Bounds on the magnetization curve of the spin-1/2 Heisenberg antiferromagnet on the doubly decorated diamond lattice, J = (1, 1)

Spins 1/2 sit on the infinite diamond lattice with two extra sites in a row on every bond. Its 3D cell has ten sites (A1, A2, B1 to B8), and B3(0,−1,0) is B3 shifted by (0,−1,0) cells. Each cell's twelve bonds form two symmetry classes:
class 1, J₁ = 1: A1–B1, A1–B2, A1–B5, A1–B7, A2–B3(0,−1,0), A2–B4, A2–B6, A2–B8 (making four-arm stars)
class 2, J₂ = 1: B1–B3, B2–B4, B5–B6(1,0,0), B7–B8(0,0,−1) (making dimers)
H = Σ J Sᵢ·Sⱼ − h Σ Sᶻᵢ counts each bond once, with ħ = 1. Bound the ground-state energy per site e at every h ≥ 0, and the field h* at which all spins become polarized.

Decimal bounds and ranges are rounded outwards (lower ends down, upper ends up). Gaps come from the rounded bounds.

Let c₁, c₂ be the mean of ⟨S·S⟩ over each class, and m that of ⟨Sᶻ⟩, which by site letter is m = (1/5)m(A) + (4/5)m(B). Then e = (4/5)c₁ + (2/5)c₂ − hm. A piece with total spin T has Tᶻ ≤ T, so any rising line under its levels, plotted against T, is an operator inequality in Tᶻ. Averaged over the piece's symmetry copies, it holds for these means in any state. S₁, S₂, … are a piece's spins as listed, and a sum of spins shares its letter with its quantum number.

The bond A1–B1 has levels −3/4, 1/4 at T = 0, 1, so c₁ ≥ max[−3/4, m(A) + m(B) − 3/4].
The bond B1–B3 likewise gives c₂ ≥ max[−3/4, 2m(B) − 3/4].
(a) On the four-arm star {A1, B1, B2, B5, B7}, K = S₂+S₃+S₄+S₅ and T = S₁+K give S₁·K = (1/2)T(T+1) − (1/2)K(K+1) − 3/8. Its lowest level for each T is −1, −3/2, 1 at T = 1/2, 3/2, 5/2, and Tᶻ averages to m(A) + 4m(B). So
  4c₁ ≥ max[−3/2, (5/2)m(A) + 10m(B) − 21/4].
(b) On the two-arm star {B1, A1, B3}, K = S₂+S₃ and T = S₁+K give S₁·K = (1/2)T(T+1) − (1/2)K(K+1) − 3/8. Its lowest level for each T is −1, 1/2 at T = 1/2, 3/2, and Tᶻ averages to m(A) + 2m(B). So
  c₁ + c₂ ≥ max[−1, (3/2)m(A) + 3m(B) − 7/4].

Minimizing e under these, with c₁ ≤ 1/4, c₂ ≤ 1/4, |m(A)| ≤ 1/2 and |m(B)| ≤ 1/2, gives a broken line:
h | optimal c₁, c₂ | optimal m(A), m(B) | e ≥
0 to 4/3 | −3/8, −5/8 | 5/16, 1/16 | −11/20 − (9/80)h
4/3 to 3 | −3/8, 0 | 0, 3/8 | −3/10 − (3/10)h
above 3 | 1/4, 1/4 | 1/2, 1/2 | 3/10 − (1/2)h
As e is concave in h, and its slope is at least −1/2, only the corners need proof, each by a positive combination of the inequalities:
  h = 0: e = (2/5)c₁ + (2/5)(c₁ + c₂) ≥ −3/20 − 2/5 = −11/20
  h = 4/3: e = (4/15)(c₁ − m(A) − m(B)) + (2/5)(c₂ − 2m(B)) + (8/15)c₁ ≥ −1/5 − 3/10 − 1/5 = −7/10
  h = 3: e = (4/15)(c₁ − m(A) − m(B)) + (2/5)(c₂ − 2m(B)) + (1/15)(8c₁ − 5m(A) − 20m(B)) ≥ −1/5 − 3/10 − 7/10 = −6/5

Trial states give upper bounds. In the cone state the spins have azimuth 0° at A1, 180° at A2, 180° at B1, 180° at B2, 0° at B3, 0° at B4, 180° at B5, 0° at B6, 180° at B7, 0° at B8 in every cell, and one polar angle θ. So e ≤ −(3/10) sin²θ + (3/10) cos²θ − (1/2)h cos θ, which is least at cos θ = (5/12)h, up to 1.
State 1 has each class-2 bond at its lowest level with T = Tᶻ = 0, and the other spins up: c₁ = 0, c₂ = −3/4 and m = 1/10, so e ≤ −3/10 − (1/10)h.
State 2 has A1 and A2 down and the rest up: c₁ = −1/4, c₂ = 1/4 and m = 3/10, so e ≤ −1/10 − (3/10)h.
State 3 has all spins up: c₁ = 1/4, c₂ = 1/4 and m = 1/2, so e ≤ 3/10 − (1/2)h.

The pieces are added one at a time below. Gaps are relative to 0.300, the size of the trial energy at h = 0. The last column is what the inequalities allow once e is at most the trial energy, before that is rounded.
h | e ≥ from bonds | with (a) | with (b) | e ≤ | gap | m over its saturated value
0 | −0.900 | −0.600 | −0.550 | −0.300 (state 1) | 83% | ≤ 0.60
0.5 | −0.900 | −0.638 | −0.607 | −0.350 (state 1) | 86% | ≤ 0.68
1 | −0.900 | −0.675 | −0.663 | −0.404 (cone) | 86% | ≤ 0.80
1.5 | −0.950 | −0.750 | −0.750 | −0.550 (state 2) | 67% | ≤ 0.87
2 | −1.100 | −0.900 | −0.900 | −0.716 (cone) | 61% | 0.16 to 0.97
2.5 | −1.250 | −1.050 | −1.050 | −0.950 (state 3) | 33% | 0.42 to 1.00

Above h = 3 the lower bound equals the polarized state's energy, so h* ≤ 3. The cone is lower than that state up to h = 12/5. Small tilts εu, with u = 5, −5, −2, −2, 2, 2, −2, 2, −2, 2 on A1, A2, B1, B2, B3, B4, B5, B6, B7, B8, do better. As Σ(uᵢ − uⱼ)² is 392 and 64 by class, they change a cell's energy by ε²/2 times hΣSᵢuᵢ² − ΣJSᵢSⱼ(uᵢ − uⱼ)² = 41h − 114, which is negative for h < 114/41. So 2.780 ≤ h* ≤ 3.000.